Raising a lower bound with cutting planes, one fixed square at a time: the out-of-plane π and unpaired electrons of the radical [CH]=C=C=O with its C2–C3–O angle at 135°

The radical C₃HO (SMILES [CH]=C=C=O, with its heavy atoms numbered from the left), with its C2–C3–O angle set to 135°. It lies in the xy plane. Bond lengths in Å: C1–C2 1.25; C3–O 1.17. We keep 5 electrons in 5 localized ROHF/6-31G orbitals of the doublet, and freeze the other 22. Filled in the mean field: 1 = πz(C3–O), 2 = πz(C1–C2). Half filled: 3 = π*(C3–O). Empty: 4 = πz*(C3–O), 5 = πz*(C1–C2).

Let a_p and b_p remove an up and a down electron from orbital p, and E_pq = a_p†a_q + b_p†b_q. Then H = Σ h_pq E_pq + ½ Σ (pq|rs) (E_pq E_rs − δ_qr E_ps) is defined by these rounded integrals, with h_pq = h_qp and (pq|rs) = (qp|rs) = (rs|pq). Any others are set to zero. That can drop small repulsion integrals, apart from their mean field, which we add to h. With that and the rounding, this H is only a model of the active space. Energies are in millihartree.
h11 = −2025, h22 = −1666, h33 = −1752, h44 = −1618, h55 = −1226, h12 = −108, h14 = 16, h15 = −50, h24 = −79, h25 = 168, h45 = 103
(11|11) = 603, (11|22) = 231, (11|33) = 413, (11|44) = 503, (11|55) = 208, (22|22) = 456, (22|33) = 286, (22|44) = 301, (22|55) = 456, (33|33) = 468, (33|44) = 456, (33|55) = 264, (44|44) = 552, (44|55) = 262, (55|55) = 515
(12|12) = 11, (13|13) = 13, (14|14) = 141, (15|15) = 13, (23|23) = 5, (24|24) = 37, (25|25) = 127, (34|34) = 28, (35|35) = 5, (45|45) = 14
(11|12) = 22, (11|14) = −113, (11|15) = 55, (11|24) = 53, (11|25) = −42, (11|45) = −24, (22|12) = −11, (22|14) = 48, (22|15) = −21, (22|24) = −48, (22|25) = −36, (22|45) = 33, (33|12) = 26, (33|14) = 20, (33|15) = 20, (33|24) = 43, (33|25) = −43, (44|12) = 38, (44|14) = 19, (44|15) = 32, (44|24) = 61, (44|25) = −68, (44|45) = −2, (55|12) = −24, (55|14) = 36, (55|15) = −34, (55|24) = −55, (55|25) = 30, (55|45) = 25
(12|14) = 17, (12|15) = 4, (12|24) = 16, (12|25) = −17, (13|23) = 3, (13|34) = 8, (14|15) = −25, (14|24) = 11, (14|25) = −12, (14|45) = 19, (15|24) = 9, (15|25) = −18, (15|45) = −3, (23|34) = 6, (24|25) = 3, (24|45) = −13, (25|45) = −26

E₀ is the lowest energy of this finite-basis H for 5 electrons with total spin 1/2. ⟨H⟩ is linear in the moments γ_pq = ⟨E_pq⟩ and Γ(pq|rs) = ⟨E_pq E_rs⟩ − δ_qr γ_ps, the spin-free one- and two-electron reduced density matrices (RDMs). As H is real, we can take the state to be real, with γ_pq = γ_qp and Γ(pq|rs) = Γ(rs|pq) = Γ(qp|sr). Minimizing ⟨H⟩ over all values of the moments that meet a chosen set of necessary conditions is a semidefinite program, and gives a lower bound (the variational 2-RDM method, or bootstrap).

Our operators are the excitations E_pq, the triplet excitations M_pq = √6 b_p†a_q, the singlet pairs S_pq = b_q a_p + b_p a_q, the triplet pairs T_pq = √6 a_q a_p, the hole pairs S† and T†, and c_p = √2 a_p and c†. The square roots only clear fractions. Averaging a state over all directions of its spin leaves γ and Γ unchanged, so we always do so, for trial states too. Then γ and Γ determine the averages of our operators' products, through ⟨a_p†a_q⟩ = γ_pq/2, ⟨a_p†b_r†b_s a_q⟩ = [2Γ(pq|rs) + Γ(ps|rq)]/6 and ⟨a_p†a_r†a_s a_q⟩ = [Γ(pq|rs) − Γ(ps|rq)]/6, and the same with a and b exchanged.

The N-representability conditions that we impose are:
- Sum rules, two for the number of electrons and one for the total spin: Σ γ_pp = 5, Σ_r Γ(pq|rr) = 4γ_pq and Σ Γ(pq|qp) = −4.
- The square O†O has ⟨O†O⟩ ≥ 0 for every real combination O of the operators in a chosen basis, so that their moment matrix ⟨A†B⟩ is positive semidefinite. It has a block for each type of operator, and the constant 1 counts as type E. Complete blocks give the P (S, T), Q (S†, T†) and G (E, M) conditions.

For a cubic operator O, the three-body terms cancel in the anticommutator {O†, O} = O†O + OO†, which we take as its square. So ⟨{O†, O}⟩ ≥ 0 is one more condition on the same moments (Erdahl). Cubic operators in the basis get blocks of their own, with entries ⟨{A†, B}⟩. The blocks Ec and Ma hold the products E_pq c_r (spin 1/2) and M_pq a_r (spin 3/2), and if complete they give the T2 condition. Sc and Ta hold S_pq c_r (spin 1/2) and T_pq a_r (spin 3/2), and give T1. Not all are independent, as S_pq c_r + S_qr c_p + S_rp c_q = 0.

This H is small enough to diagonalize, so we do that first. To make a trial state, we take the main kets of the exact lowest state, and optimize and round their amplitudes. This trial state, which we don't normalize, gives an upper bound. In its kets, pq creates the singlet pair a_p†b_q† + a_q†b_p†, pp creates a_p†b_p†, and a lone p creates a_p†.
ψ = 500|11 22 3⟩ − 85|11 55 3⟩ − 77|22 44 3⟩ + 27|14 22 3⟩ + 25|22 45 3⟩ − 21|12 55 3⟩ − 15|15 24 3⟩ + 14|11 25 3⟩ + 13|22 34 1⟩ + 13|44 55 3⟩ − 12|15 22 3⟩ − 11|11 44 3⟩ − 10|22 55 3⟩ + 8|11 45 3⟩ − 6|11 24 3⟩ + 5|11 34 2⟩ + 4|13 22 5⟩ − 4|14 55 3⟩ + 3|12 44 3⟩ + 3|24 55 3⟩ − 3|25 44 3⟩ − 2|14 25 3⟩
Its energy is U ≈ −5843.448, and its correlation energy, counted from its first ket, is 50. The orbitals hold 1.93, 1.93, 1.00, 0.06 and 0.07 electrons, each rounded separately. By the gap we mean U minus the lower bound, and by a gain or loss a rise or fall of the lower bound. We also use E₀ to judge our progress and decide when to stop.

We start with every linear and quadratic operator in the basis. The bound is then −5847.49.

Instead of enlarging the basis, we now add cutting planes: single conditions ⟨{O†, O}⟩ ≥ 0, in which O has up to 5 terms with fixed coefficients. The most violated cut on a few operators is the lowest eigenvector of their moment matrix at the minimizer. We also try 1 − θ times that matrix plus θ times the trial state's, which favours an O that nearly annihilates ψ. The eigenvectors are scaled and rounded to integers.

If the square averages to −v at the minimizer and to s in ψ, then moving the minimizer a fraction v/(v + s) of the way to ψ satisfies the cut. So its gain has the ceiling gap × v/(v + s). At each step we search the cubic operators for small sets that give a violated cut, and shortlist up to ten by cheap estimates that use ψ. We make their cuts for θ = 0, 0.5, 0.8 and 0.95, and discard any that the minimizer satisfies. We try the rest by solving again, and keep the best. Those that we show or work through are picked afterwards: the winner, and a random sample that favours cuts from the same set. Choices are made before rounding, and ties or very near ties are broken arbitrarily. Gains, losses and computed bounds follow from the rounded gaps, so a very small gain or loss shows as zero. Moments, matrix entries, weights and other diagnostics are each rounded from unrounded values, so they can disagree in the last digits, or show as zero when small. Numbers are computed in floating point unless they are called proved. Proved bounds are rounded outwards, and the windows between them come from the printed numbers, as do percentages. By the minimizer we mean the optimal moments, taken near their analytic centre if they aren't unique.

The dual solution is a certificate: it writes ⟨H⟩ as the bound plus nonnegative terms, such as weighted squares. A term's slack is its value in ψ, so the slacks add up to the gap and show where the bound, or ψ, falls short. In a tight certificate, an operator's square can therefore have a large weight only if the operator nearly annihilates ψ. A certificate's split into squares isn't unique, so squares that we quote in different places can come from different splits.

Step 1. The gap is 4.04. We try 23 cuts, and show 8.
Terms with most slack, taking at most one from each block: the square of E34 + 0.11 E32 + 0.04 E23 + 0.03 E13 + … with weight 22 has 0.7; the square of S25 + 0.75 S24 + 0.47 S14 − 0.28 S45 + … with weight 66 has 0.5; the square of M14 + 0.41 M24 − 0.31 M22 − 0.16 M41 + … with weight 49 has 0.42.
The minimizer has Γ(23|34) = −0.10 (0.00 in ψ; coefficient 12 in ⟨H⟩, counting every term with this moment) and Γ(34|43) = −0.055 (−0.031 in ψ; coefficient 28 in ⟨H⟩). For A = E34c1, B = E35c1 and C = E32c1,
⟨{A†, A}⟩ = 2γ33 − Γ(11|33) + Γ(11|44) + 2Γ(34|43) = −0.0165
⟨{A†, B}⟩ = Γ(11|45) + 2Γ(34|53) = 0.0333, ⟨{B†, B}⟩ = 2γ33 − Γ(11|33) + Γ(11|55) + 2Γ(35|53) = 0.109
⟨{A†, C}⟩ = Γ(11|24) + 2Γ(23|34) = −0.223, ⟨{B†, C}⟩ = Γ(11|25) + 2Γ(23|35) = 0.024, ⟨{C†, C}⟩ = 2γ33 + Γ(11|22) − Γ(11|33) + 2Γ(23|32) = 1.97
In ψ, these entries are 0.0167; 0.011, 0.12; −0.06, 0.04, 1.88.
θ | O | ⟨{O†, O}⟩ | in ψ | ceiling | gain
0 | 7A − 2B + C | −2.6 | 1.9 | 2.33 | 0.27
0.5 | 10A − 2B + C | −5.1 | 2.2 | 2.82 | 0.38
0.8 | 14A − 2B + C | −9.0 | 3.2 | 3.0 | 0.36
0.95 | 17A − 2B + C | −12 | 4.2 | 3.0 | 0.33
0.5 | 13 E43c4 + 6 E44c3 + E23c4 | −6.1 | 3.6 | 2.54 | 0.38
0.8 | 14 E34c1 + E32c1 | −7.5 | 3.5 | 2.75 | 0.44
0.8 | 14 S34c1 + S23c1 | −8.4 | 3.5 | 2.85 | 0.50
0.5 | 10 S34c1 + S23c1 | −4.6 | 2.4 | 2.65 | 0.55
We keep the square of 10 S34c1 + S23c1. Since S34c1 takes an electron from the nearly empty πz*(C3–O), and its adjoint puts an electron into the nearly full πz(C3–O), both nearly annihilate ψ, and its square averages to only 0.017 there.

Step 2. The gap is 3.49. We try 16 cuts, and show 7.
The minimizer has Γ(22|44) = 0.097 (0.110 in ψ) and γ44 = 0.065 (0.060 in ψ). For A = S24c5, B = S25c4 and C = S55c1,
⟨{A†, A}⟩ = 4 − 2γ22 − 2γ44 − 2γ55 + 2Γ(22|44) + Γ(22|55) + 2Γ(24|42) + Γ(44|55) = 0.00285
⟨{A†, B}⟩ = −2 + γ22 + γ44 + γ55 − Γ(22|44) − Γ(22|55) − Γ(24|42) − Γ(25|52) + Γ(45|54) = 0.0051, ⟨{B†, B}⟩ = 4 − 2γ22 − 2γ44 − 2γ55 + Γ(22|44) + 2Γ(22|55) + 2Γ(25|52) + Γ(44|55) = 0.003
⟨{A†, C}⟩ = −2Γ(12|54) − 2Γ(14|52) = 0.0904, ⟨{B†, C}⟩ = 2Γ(14|52) = −0.035, ⟨{C†, C}⟩ = 8 − 4γ11 − 8γ55 + 4Γ(11|55) + 4Γ(55|55) = 0.415
In ψ, these entries are 0.021; −0.0037, 0.014; 0.071, −0.01, 0.42.
θ | O | ⟨{O†, O}⟩ | in ψ | ceiling | gain
0 | 4A − 2B − C | −0.47 | 0.26 | 2.25 | 0.28
0.8 | 5A − B − C | −0.54 | 0.27 | 2.33 | 0.30
0.95 | 5A + B − C | −0.29 | 0.23 | 1.95 | 0.21
0 | 4 S24c5 − 3 S25c4 + S22c4 − S55c1 | −0.86 | 0.24 | 2.73 | 0.55
0.5 | 9 S24c5 − 2 S55c1 + S22c4 | −1.7 | 0.70 | 2.47 | 0.41
0 | 4 S24c5 − S55c1 | −0.26 | 0.19 | 2.02 | 0.26
0 | 2 S35c2 − S25c3 | −0.30 | 0.12 | 2.49 | 0.02
We keep the square of 4 S24c5 − 3 S25c4 + S22c4 − S55c1. Since S25c4 takes an electron from the nearly empty πz*(C3–O), and its adjoint puts an electron into the nearly full πz(C1–C2), both nearly annihilate ψ, and its square averages to only 0.014 there.

Step 3. The gap is 2.942. We try 26 cuts, and show 7.
Slack in each block or other part of the certificate, leaving out any that rounds to zero: E 0.64, M 0.57, S 0.41, S† 0.54, T 0.17, T† 0.06, cuts 0.55.
The minimizer has Γ(13|31) = −0.979 (−0.961 in ψ; coefficient 13 in ⟨H⟩) and Γ(11|33) = 1.924 (1.932 in ψ). For A = S13c4, B = S23c4 and C = S44c3,
⟨{A†, A}⟩ = 4 − 2γ11 − 2γ33 − 2γ44 + 2Γ(11|33) + Γ(11|44) + 2Γ(13|31) + Γ(33|44) = −0.015
⟨{A†, B}⟩ = −2γ12 + 2Γ(12|33) + Γ(12|44) + 2Γ(13|32) = −0.028, ⟨{B†, B}⟩ = 4 − 2γ22 − 2γ33 − 2γ44 + 2Γ(22|33) + Γ(22|44) + 2Γ(23|32) + Γ(33|44) = 0.15
⟨{A†, C}⟩ = 2γ14 − 2Γ(13|34) − 2Γ(14|33) − 2Γ(14|44) = 0.217, ⟨{B†, C}⟩ = 2γ24 − 2Γ(23|34) − 2Γ(24|33) − 2Γ(24|44) = 0.14, ⟨{C†, C}⟩ = 8 − 4γ33 − 8γ44 + 4Γ(33|44) + 4Γ(44|44) = 3.95
In ψ, these entries are 0.0288; −0.0183, 0.115; 0.174, 0.00, 3.95.
θ | O | ⟨{O†, O}⟩ | in ψ | ceiling | gain
0 | 13A + 3B − C | −5.9 | 3.9 | 1.77 | 0.098
0.5 | 14A + 3B − C | −6.9 | 4.2 | 1.83 | 0.093
0.8 | 16A + 3B − C | −9.0 | 5.0 | 1.89 | 0.085
0.95 | 17A + 3B − C | −10 | 5.5 | 1.90 | 0.080
0 | 3 M44a5 + 3 M54a5 − 2 M12a5 − M21a5 | −0.33 | 0.089 | 2.32 | 0.152
0.5 | 3 S15c2 + 2 S14c2 + S11c4 − S22c4 − S24c5 | −0.20 | 0.045 | 2.40 | 0.220
0.8 | 19 S13c4 + 4 S23c4 + 3 S34c1 − S44c3 | −10 | 6.0 | 1.84 | 0.089
We keep the square of 3 S15c2 + 2 S14c2 + S11c4 − S22c4 − S24c5.

Step 4. The gap is 2.722. We try 19 cuts, and show 5.
Terms with most slack: the square of E55 + 0.91 E22 − 0.56 E24 − 1.23 + … with weight 95 has 0.36; the square of M14 + 0.4 M24 + 0.17 M55 + 0.15 M11 + … with weight 67 has 0.32; the square of S34c1 + 0.1 S23c1 with weight 13 has 0.31.
The minimizer has γ44 = 0.066 (0.060 in ψ) and γ55 = 0.078 (0.074 in ψ). For A = T14a5 and B = T24a5,
⟨{A†, A}⟩ = 6 − 3γ11 − 3γ44 − 3γ55 + Γ(11|44) + Γ(11|55) − Γ(14|41) − Γ(15|51) + Γ(44|55) − Γ(45|54) = −0.002
⟨{A†, B}⟩ = −3γ12 + Γ(12|44) + Γ(12|55) − Γ(14|42) − Γ(15|52) = −0.0105, ⟨{B†, B}⟩ = 6 − 3γ22 − 3γ44 − 3γ55 + Γ(22|44) + Γ(22|55) − Γ(24|42) − Γ(25|52) + Γ(44|55) − Γ(45|54) = −0.0089
In ψ, these entries are 0.0021; 0.00073, 0.00028.
θ | O | ⟨{O†, O}⟩ | in ψ | ceiling | gain
0 | A + B | −0.032 | 0.0038 | 2.43 | 0.096
0.8 | 2B + A | −0.080 | 0.0061 | 2.53 | 0.134
0.95 | B | −0.0089 | 0.00028 | 2.64 | 0.065
0 | 12 M12a5 + 10 M22a5 + 6 M21a4 − 3 M12a4 − M41a2 | −3.8 | 0.73 | 2.28 | 0.144
0.5 | S33c1 − S33c2 | −0.046 | 0 | 2.72 | 0.032
We keep the square of 12 M12a5 + 10 M22a5 + 6 M21a4 − 3 M12a4 − M41a2. To see why M12a5 and M41a2 go together, note that M12a5|22 45 3⟩ = M41a2|11 22 3⟩. These kets have amplitudes 25 and 500 in ψ, so they cancel in M12a5 − 0.05 M41a2. Its square averages to 0.0092 in ψ, against 0.023 for M12a5 alone.

Step 5. The gap is 2.578. We try 19 cuts, and show 7.
The minimizer has γ44 = 0.066 (0.060 in ψ) and γ55 = 0.078 (0.074 in ψ). For A = T14a5 and B = T24a5,
⟨{A†, A}⟩ = 6 − 3γ11 − 3γ44 − 3γ55 + Γ(11|44) + Γ(11|55) − Γ(14|41) − Γ(15|51) + Γ(44|55) − Γ(45|54) = 0.001
⟨{A†, B}⟩ = −3γ12 + Γ(12|44) + Γ(12|55) − Γ(14|42) − Γ(15|52) = −0.00845, ⟨{B†, B}⟩ = 6 − 3γ22 − 3γ44 − 3γ55 + Γ(22|44) + Γ(22|55) − Γ(24|42) − Γ(25|52) + Γ(44|55) − Γ(45|54) = −0.0056
In ψ, these entries are 0.0021; 0.00073, 0.00028.
θ | O | ⟨{O†, O}⟩ | in ψ | ceiling | gain
0 | A + B | −0.022 | 0.0038 | 2.20 | 0.050
0.5 | 2B + A | −0.055 | 0.0061 | 2.32 | 0.077
0.95 | 5B − A | −0.055 | 0.0018 | 2.50 | 0.004
0.95 | 4 M42a5 − 2 M51a4 − 2 M51a5 − M41a5 + M42a4 | −0.17 | 0.031 | 2.18 | 0.074
0.5 | 18 S44c1 − 9 S55c2 + 8 S44c2 + 6 S14c5 + S11c2 | −6.5 | 1.8 | 2.02 | 0.160
0 | 13 S44c1 − 8 S55c2 + 7 S44c2 + S11c2 | −3.0 | 2.3 | 1.46 | 0.081
0.8 | S33c1 − S33c2 | −0.034 | 0 | 2.58 | 0.022
We keep the square of 18 S44c1 − 9 S55c2 + 8 S44c2 + 6 S14c5 + S11c2. Note that S44c2|22 44 3⟩ = S11c2|11 22 3⟩. These kets have amplitudes −77 and 500 in ψ, so they cancel in S44c2 + 0.15 S11c2. Its square averages to 0.22 in ψ, against 0.41 for S44c2 alone.

Step 6. The gap is 2.418. We try 16 cuts, and show 7.
The minimizer has γ45 = −0.0306 (−0.0274 in ψ; coefficient 206 in ⟨H⟩) and Γ(44|55) = 0.016 (0.011 in ψ). For A = M51a4, B = M41a4, C = M51a5 and D = M41a5,
⟨{A†, A}⟩ = 3γ55 + Γ(11|44) − 2Γ(11|55) − Γ(14|41) − Γ(15|51) − 2Γ(44|55) − Γ(45|54) = 0.0197
⟨{A†, B}⟩ = 3γ45 − 2Γ(11|45) − Γ(14|51) − 3Γ(44|45) = −0.02112, ⟨{B†, B}⟩ = 3γ44 − Γ(11|44) − 2Γ(14|41) − 3Γ(44|44) = 0.0303
⟨{A†, C}⟩ = Γ(11|45) − Γ(14|51) − 3Γ(45|55) = −0.00863, ⟨{B†, C}⟩ = −Γ(44|55) − 2Γ(45|54) = −0.0193, ⟨{C†, C}⟩ = 3γ55 − Γ(11|55) − 2Γ(15|51) − 3Γ(55|55) = 0.0239
⟨{A†, D}⟩ = −3Γ(45|45) = −0.0445, ⟨{B†, D}⟩ = Γ(11|45) − Γ(14|51) − 3Γ(44|45) = 0.0061, ⟨{C†, D}⟩ = 3γ45 − 2Γ(11|45) − Γ(14|51) − 3Γ(45|55) = −0.0359, ⟨{D†, D}⟩ = 3γ44 − 2Γ(11|44) + Γ(11|55) − Γ(14|41) − Γ(15|51) − 2Γ(44|55) − Γ(45|54) = 0.318
In ψ, these entries are 0.0193; −0.0122, 0.031; 0.0013, −0.0167, 0.0205; −0.035, 0.016, −0.027, 0.31.
θ | O | ⟨{O†, O}⟩ | in ψ | ceiling | gain
0 | 4A + 3B + 3C + D | −0.48 | 0.17 | 1.79 | 0.096
0.5 | 5A + 5C + 4B + D | −0.91 | 0.22 | 1.95 | 0.118
0.8 | 5B + 5A + 5C + D | −1.0 | 0.24 | 1.95 | 0.123
0.95 | 6A + 6C + 5B + D | −1.3 | 0.29 | 1.98 | 0.118
0 | 7 E31c4 − 4 E34c1 + 2 E32c4 + E34c4 − E35c4 | −2.8 | 2.6 | 1.25 | 0.081
0.5 | 6 M44a5 + 6 M54a5 + M12a4 − M21a5 | −1.1 | 0.24 | 1.98 | 0.104
0.8 | 18 S13c4 + 6 S34c1 + 3 S23c4 − S35c4 − S44c3 | −5.1 | 4.6 | 1.27 | 0.043
We keep the square of 5 M41a4 + 5 M51a4 + 5 M51a5 + M41a5.

Step 7. The gap is 2.295. We try 21 cuts, and show 7.
The minimizer has Γ(13|31) = −0.978 (−0.961 in ψ; coefficient 13 in ⟨H⟩) and Γ(13|34) = −0.107 (−0.075 in ψ; coefficient 16 in ⟨H⟩). For A = S13c4 and B = S11c3,
⟨{A†, A}⟩ = 4 − 2γ11 − 2γ33 − 2γ44 + 2Γ(11|33) + Γ(11|44) + 2Γ(13|31) + Γ(33|44) = −0.0072
⟨{A†, B}⟩ = 2γ14 − 2Γ(11|14) + 2Γ(13|34) = −0.247, ⟨{B†, B}⟩ = 8 − 8γ11 − 4γ33 + 4Γ(11|11) + 4Γ(11|33) = 3.94
In ψ, these entries are 0.02883; −0.1806, 3.95.
θ | O | ⟨{O†, O}⟩ | in ψ | ceiling | gain
0 | 13A + B | −3.7 | 4.1 | 1.09 | 0.020
0.5 | 14A + B | −4.4 | 4.5 | 1.13 | 0.021
0.8 | 15A + B | −5.1 | 5.0 | 1.16 | 0.021
0.95 | 16A + B | −5.8 | 5.6 | 1.17 | 0.021
0 | 7 E31c4 − 6 E34c1 + 3 E35c1 − E31c1 − E32c1 | −4.5 | 3.6 | 1.28 | 0.015
0 | 5 M54a5 + 4 M44a5 − 3 M12a5 − 3 M21a2 − 2 M21a5 | −0.50 | 0.19 | 1.66 | 0.090
0.5 | 12 S13c4 − 9 S34c1 + 3 S35c1 + S11c3 − S23c1 | −11 | 7.4 | 1.37 | 0.040
We keep the square of 5 M54a5 + 4 M44a5 − 3 M12a5 − 3 M21a2 − 2 M21a5.

Step 8. The gap is 2.205. We try 19 cuts, and show 7.
Slack by part: E 0.33, M 0.44, S 0.16, S† 0.44, T 0.11, cuts 0.73.
The minimizer has Γ(13|31) = −0.974 (−0.961 in ψ; coefficient 13 in ⟨H⟩) and Γ(13|34) = −0.103 (−0.075 in ψ; coefficient 16 in ⟨H⟩). For A = E31c4, B = E34c4 and C = E35c4,
⟨{A†, A}⟩ = 2γ33 + Γ(11|44) + 2Γ(13|31) − Γ(33|44) = −0.00113
⟨{A†, B}⟩ = Γ(13|34) + Γ(14|44) = −0.1159, ⟨{B†, B}⟩ = γ33 − Γ(33|44) + Γ(44|44) = 0.985
⟨{A†, C}⟩ = 2Γ(13|35) + Γ(15|44) = 0.1262, ⟨{B†, C}⟩ = Γ(34|53) + Γ(44|45) = 0.02, ⟨{C†, C}⟩ = 2γ33 − Γ(33|44) + 2Γ(35|53) + Γ(44|55) = 1.88
In ψ, these entries are 0.0288; −0.087, 0.987; 0.075, 0.00, 1.88.
θ | O | ⟨{O†, O}⟩ | in ψ | ceiling | gain
0 | 14A + 2B − C | −4.5 | 4.5 | 1.10 | 0.023
0.5 | 15A + 2B − C | −5.3 | 4.8 | 1.16 | 0.024
0.8 | 17A + 2B − C | −6.8 | 5.7 | 1.20 | 0.023
0.95 | 18A + 2B − C | −7.5 | 6.2 | 1.21 | 0.023
0.95 | 12 E13c1 + 6 E11c3 + E23c1 + E43c1 | −3.1 | 2.5 | 1.22 | 0.023
0 | 4 M22a5 + 3 M42a5 − 3 M44a5 − M12a4 + M52a4 | −0.26 | 0.22 | 1.19 | 0.058
0.5 | 9 S34c1 − 5 S13c4 − 3 S35c1 + S23c1 | −4.8 | 3.4 | 1.29 | 0.011
We keep the square of 4 M22a5 + 3 M42a5 − 3 M44a5 − M12a4 + M52a4.

Step 9. The gap is 2.147. We try 20 cuts, and show 8.
The minimizer has Γ(13|31) = −0.976 (−0.961 in ψ; coefficient 13 in ⟨H⟩). For A = S13c4 and B = S11c3,
⟨{A†, A}⟩ = 4 − 2γ11 − 2γ33 − 2γ44 + 2Γ(11|33) + Γ(11|44) + 2Γ(13|31) + Γ(33|44) = −0.0066
⟨{A†, B}⟩ = 2γ14 − 2Γ(11|14) + 2Γ(13|34) = −0.23, ⟨{B†, B}⟩ = 8 − 8γ11 − 4γ33 + 4Γ(11|11) + 4Γ(11|33) = 3.93
In ψ, these entries are 0.02883; −0.1806, 3.95.
θ | O | ⟨{O†, O}⟩ | in ψ | ceiling | gain
0 | 14A + B | −3.8 | 4.5 | 0.98 | 0.017
0.5 | 15A + B | −4.5 | 5.0 | 1.02 | 0.017
0.8 | 16A + B | −5.1 | 5.6 | 1.02 | 0.017
0 | 6 E34c1 − 5 E31c4 − 3 E35c1 + E32c1 | −3.4 | 3.0 | 1.14 | 0.009
0 | 7 E31c4 + E34c4 | −0.83 | 1.2 | 0.88 | 0.013
0 | 6 S34c1 − 5 S13c4 − 3 S35c1 + S23c1 | −3.7 | 3.0 | 1.19 | 0.011
0.5 | 15 S13c4 − S44c3 | −4.2 | 5.2 | 0.96 | 0.016
0.8 | 9 T23a5 + 7 T13a4 + 2 T23a4 | −0.71 | 1.1 | 0.84 | 0.003
We keep the square of 16 S13c4 + S11c3.

Step 10. The gap is 2.130. We try 25 cuts, and show 6.
The minimizer has Γ(34|53) = 0.042 (0.015 in ψ; coefficient 0 in ⟨H⟩) and Γ(23|34) = −0.05 (0.00 in ψ; coefficient 12 in ⟨H⟩). For A = S34c1, B = S35c1 and C = S23c1,
⟨{A†, A}⟩ = 4 − 2γ11 − 2γ33 − 2γ44 + Γ(11|33) + Γ(11|44) + 2Γ(33|44) + 2Γ(34|43) = 0.0087
⟨{A†, B}⟩ = −2γ45 + Γ(11|45) + 2Γ(33|45) + 2Γ(34|53) = 0.065, ⟨{B†, B}⟩ = 4 − 2γ11 − 2γ33 − 2γ55 + Γ(11|33) + Γ(11|55) + 2Γ(33|55) + 2Γ(35|53) = 0.106
⟨{A†, C}⟩ = −2γ24 + Γ(11|24) + 2Γ(23|34) + 2Γ(24|33) = −0.139, ⟨{B†, C}⟩ = −2γ25 + Γ(11|25) + 2Γ(23|35) + 2Γ(25|33) = 0.075, ⟨{C†, C}⟩ = 4 − 2γ11 − 2γ22 − 2γ33 + Γ(11|22) + Γ(11|33) + 2Γ(22|33) + 2Γ(23|32) = 1.91
In ψ, these entries are 0.0167; 0.0111, 0.116; −0.0596, 0.04, 1.88.
θ | O | ⟨{O†, O}⟩ | in ψ | ceiling | gain
0 | 8A − 4B + C | −2.8 | 2.8 | 1.07 | 0.005
0.5 | 11A − 4B + C | −4.7 | 3.1 | 1.28 | 0.008
0.8 | 15A − 3B + C | −5.6 | 3.7 | 1.28 | 0.011
0.95 | 18A − 3B + C | −6.8 | 4.8 | 1.25 | 0.011
0 | 20 E13c1 + 10 E11c3 + 4 E23c1 + 2 E43c1 + E13c4 | −5.3 | 7.9 | 0.86 | 0.036
0 | 7 S34c1 − 4 S35c1 − 3 S13c4 + S23c1 | −3.3 | 3.1 | 1.10 | 0.006
We keep the square of 20 E13c1 + 10 E11c3 + 4 E23c1 + 2 E43c1 + E13c4. Note that E13c1|11 22 3⟩ = −0.5 E11c3|11 22 3⟩. So this ket of ψ is annihilated by E13c1 + 0.5 E11c3. Its square averages to 0.027 in ψ, against 2.0 for E13c1 alone.

Step 11. The gap is 2.094. We try 22 cuts, and show 8.
The minimizer has Γ(34|53) = 0.038 (0.015 in ψ; coefficient 0 in ⟨H⟩) and Γ(34|43) = −0.041 (−0.031 in ψ; coefficient 28 in ⟨H⟩). For A = S34c1, B = S35c1 and C = S35c2,
⟨{A†, A}⟩ = 4 − 2γ11 − 2γ33 − 2γ44 + Γ(11|33) + Γ(11|44) + 2Γ(33|44) + 2Γ(34|43) = 0.0067
⟨{A†, B}⟩ = −2γ45 + Γ(11|45) + 2Γ(33|45) + 2Γ(34|53) = 0.058, ⟨{B†, B}⟩ = 4 − 2γ11 − 2γ33 − 2γ55 + Γ(11|33) + Γ(11|55) + 2Γ(33|55) + 2Γ(35|53) = 0.096
⟨{A†, C}⟩ = Γ(12|45) = −0.006, ⟨{B†, C}⟩ = −2γ12 + Γ(12|33) + Γ(12|55) = 0.019, ⟨{C†, C}⟩ = 4 − 2γ22 − 2γ33 − 2γ55 + Γ(22|33) + Γ(22|55) + 2Γ(33|55) + 2Γ(35|53) = −0.004
In ψ, these entries are 0.017; 0.011, 0.116; −0.005, 0.016, 0.016.
θ | O | ⟨{O†, O}⟩ | in ψ | ceiling | gain
0 | 2A − B + C | −0.18 | 0.10 | 1.35 | 0.004
0.5 | 2A + 2C − B | −0.25 | 0.10 | 1.50 | 0.006
0.8 | 3A + 3C − B | −0.45 | 0.16 | 1.54 | 0.007
0.8 | 16 E34c1 − 3 E35c1 + 2 E31c4 + E32c1 − E32c4 | −5.3 | 3.6 | 1.25 | 0.009
0.95 | 3 M22a4 − 2 M12a5 + M11a2 − M11a4 − M12a4 | −0.040 | 0.066 | 0.79 | 0.016
0.5 | 11 S22c5 − 7 S11c4 + 6 S22c4 + S55c4 | −1.9 | 0.55 | 1.62 | 0.110
0 | 9 S34c1 − 5 S35c1 + S23c1 | −3.5 | 3.7 | 1.02 | 0.004
0.8 | 14 S34c1 + 12 S35c2 − 5 S35c1 + S23c1 | −12 | 3.4 | 1.63 | 0.012
We keep the square of 11 S22c5 − 7 S11c4 + 6 S22c4 + S55c4. Note that (S22c4)†|11 55 3⟩ = (S55c4)†|11 22 3⟩. These kets have amplitudes −85 and 500 in ψ, so they cancel in the adjoint of S22c4 + 0.17 S55c4. Its square averages to 0.20 in ψ, against 0.43 for S22c4 alone.

Steps 12 to 14, showing only what we keep:
step | gap | θ | O | ⟨{O†, O}⟩ | in ψ | ceiling | gain
12 | 1.984 | 0.8 | 14 E34c1 − 3 E35c1 + E31c4 + E32c1 − E32c4 | −5.6 | 3.1 | 1.28 | 0.016
13 | 1.968 | 0 | 7 E31c4 − 5 E34c1 + 4 E32c4 − E32c1 + E34c4 | −1.8 | 3.3 | 0.69 | 0.064
14 | 1.904 | 0 | 5 S24c5 − 4 S15c4 + 4 S55c2 − 2 S25c1 − 2 S55c1 | −0.34 | 0.15 | 1.32 | 0.041

With 14 cuts, the bound is −5845.311 and the gap is 1.863. We stop here to keep the program small. These are the cuts' weights in the final certificate, and what each is now worth:
step | gain when added | weight now | loss if removed now
1 | 0.55 | 0.10 | 0.184
2 | 0.55 | 0.039 | 0.000
3 | 0.220 | 0.12 | 0.000
4 | 0.144 | 0.038 | 0.038
5 | 0.160 | 0.049 | 0.216
6 | 0.123 | 0 | 0.000
7 | 0.090 | 0.51 | 0.153
8 | 0.058 | 0.72 | 0.146
9 | 0.017 | 0 | 0.000
10 | 0.036 | 0.0024 | 0.004
11 | 0.110 | 0.13 | 0.150
12 | 0.016 | 0.0057 | 0.017
13 | 0.064 | 0.042 | 0.075
14 | 0.041 | 0.23 | 0.041
Putting the cuts' terms into the basis instead (46 more operators), so that the solver can choose the coefficients, leaves a gap of 1.017.

Completing every cubic block would leave a gap of 0.195.

The sum-of-squares certificate for the conditions that we chose, rounded to rational numbers and verified in exact arithmetic, proves E₀ ≥ −5845.311.

With the trial state, we have proved −5845.311 ≤ E₀ ≤ −5843.447, a window of 1.864, or 3.7% of ψ's correlation energy. Our earlier diagonalization gave E₀ ≈ −5843.534, so the lower bound is off by 1.777 and the upper by 0.087.